Five pairs in 8 evenly spaced levels, with constant pairing

A grain has 8 twofold levels at ε₁, …, ε₈ = 0, 1, …, 7. With b_i† creating a pair in level i and n_i = b_i†b_i = 0 or 1, H = Σ 2ε_i n_i − Σ G_ij b_i†b_j, where G_ij = 0.8 for all i and j. Bound the lowest energy E of 10 electrons that are all paired (56 states).

Bounds are rounded outwards (lower ones down, upper ones up). Gaps come from the printed numbers.

The best single filling of five levels gives E ≤ 20 − 4 = 16. Second-order perturbation theory lowers that by 0.8²/2 + 0.8²/4 + 0.8²/4 + 0.8²/6 + … (15 terms) ≈ 1.544, to 14.456, which the bounds below show to be over E. ⟨H⟩ is linear in the positive matrix P_ij = ⟨b_i†b_j⟩ of trace 5, and a single pair's energies are ≥ −2.33, 1.13, 3.28, 5.37, 7.44, …, so E ≥ 5·(−2.33) = −11.65. Yang's cap of 5·4/8 = 5/2 on P's eigenvalues gives E ≥ (5/2)·(−2.33) + (5/2)·1.13 ≥ −3.00.

Projected BCS gives E ≤ 12.830 and diagonalization gives E ≤ 12.798, a gain of 3.202 on the single filling, and gaps are shares of that. Minimizing ⟨H⟩ under more and more conditions that every state obeys (⪰ 0 marks a Gram matrix) gives lower bounds:
(1) P ⪰ 0, ⟨n_i⟩ ≤ 1 and Σ⟨n_i⟩ = 5 (36 moments, 5 s): E ≥ −6.327, gap 597%. This optimum has |P(1,2)| = 1.00, above √((1 − ⟨n₁⟩)(1 − ⟨n₂⟩)) = √((1 − 1.00)(1 − 1.00)), which (2) forbids.
(2) Holes, ⟨b_i b_j†⟩ ⪰ 0 (36 moments, 20 ms): E ≥ 10.127, gap 83%.
(3) Positive density matrices for all 28 sets of two levels (64 moments, 60 ms): E ≥ 10.127, no gain to these digits.
(4) ⟨n_i n_j⟩ ⪰ 0 and Σ_j ⟨n_i n_j⟩ = 5⟨n_i⟩ (64 moments, 50 ms): E ≥ 12.674, gap 3.9%.
(5) The 16 matrices ⟨m b_i†b_j + (1 − m) b_j b_i†⟩ ⪰ 0, with m = n_k or 1 − n_k and i, j ≠ k (64 moments, 70 ms): E ≥ 12.674, no gain to these digits.
(6) Both halves of (5) separately, with Σ_(k≠i,j) ⟨n_k b_i†b_j⟩ = 4 P_ij for i ≠ j (232 moments, 0.1 s): E ≥ 12.695, gap 3.2%.
At (5), dropping (2) gives 12.575, (3) gives 10.893 and (4) gives 11.941.

Some of the moments at some of these optima (uncertified), beside the trial states':
optimum | (1) | (2) | (4) | (6) | projected BCS | diagonalization
⟨n₁⟩ | 1.00 | 0.89 | 0.95 | 0.95 | 0.95 | 0.95
⟨n₂⟩ | 1.00 | 0.84 | 0.93 | 0.93 | 0.93 | 0.93
⟨n₃⟩ | 1.00 | 0.74 | 0.89 | 0.89 | 0.89 | 0.89
⟨n₄⟩ | 0.92 | 0.52 | 0.83 | 0.83 | 0.82 | 0.83
⟨n₅⟩ | 0.47 | 0.50 | 0.69 | 0.69 | 0.68 | 0.69
⟨n₆⟩ | 0.28 | 0.50 | 0.37 | 0.37 | 0.38 | 0.37
⟨n₇⟩ | 0.19 | 0.50 | 0.21 | 0.21 | 0.21 | 0.21
⟨n₈⟩ | 0.14 | 0.50 | 0.13 | 0.13 | 0.13 | 0.13
P(5,1) | 0.69 | 0.23 | 0.11 | 0.11 | 0.12 | 0.11
P(5,4) | 0.66 | 0.49 | 0.17 | 0.19 | 0.21 | 0.20
P(5,6) | 0.36 | 0.50 | 0.37 | 0.35 | 0.31 | 0.32
P(5,7) | 0.30 | 0.50 | 0.26 | 0.26 | 0.26 | 0.26
P(5,8) | 0.25 | 0.50 | 0.20 | 0.21 | 0.21 | 0.21
P's top eigenvalue | 5.00 | 3.14 | 1.81 | 1.81 | 1.79 | 1.79

In all, E is 12.695 to 12.798, with the lower bound from step (6), whose own certificate isn't printed. Other sectors are bounded by separate runs of step (6) and of the trial states. A single electron added to level 6 blocks it and brings ε = 5, for an energy of 19.608 to 19.609, while 5 pairs have 12.695 to 12.798 and 6 have 22.623 to 22.624. The first minus the mean of the other two, an odd–even difference, is 1.897 to 1.950, so an unpaired electron in this level costs energy.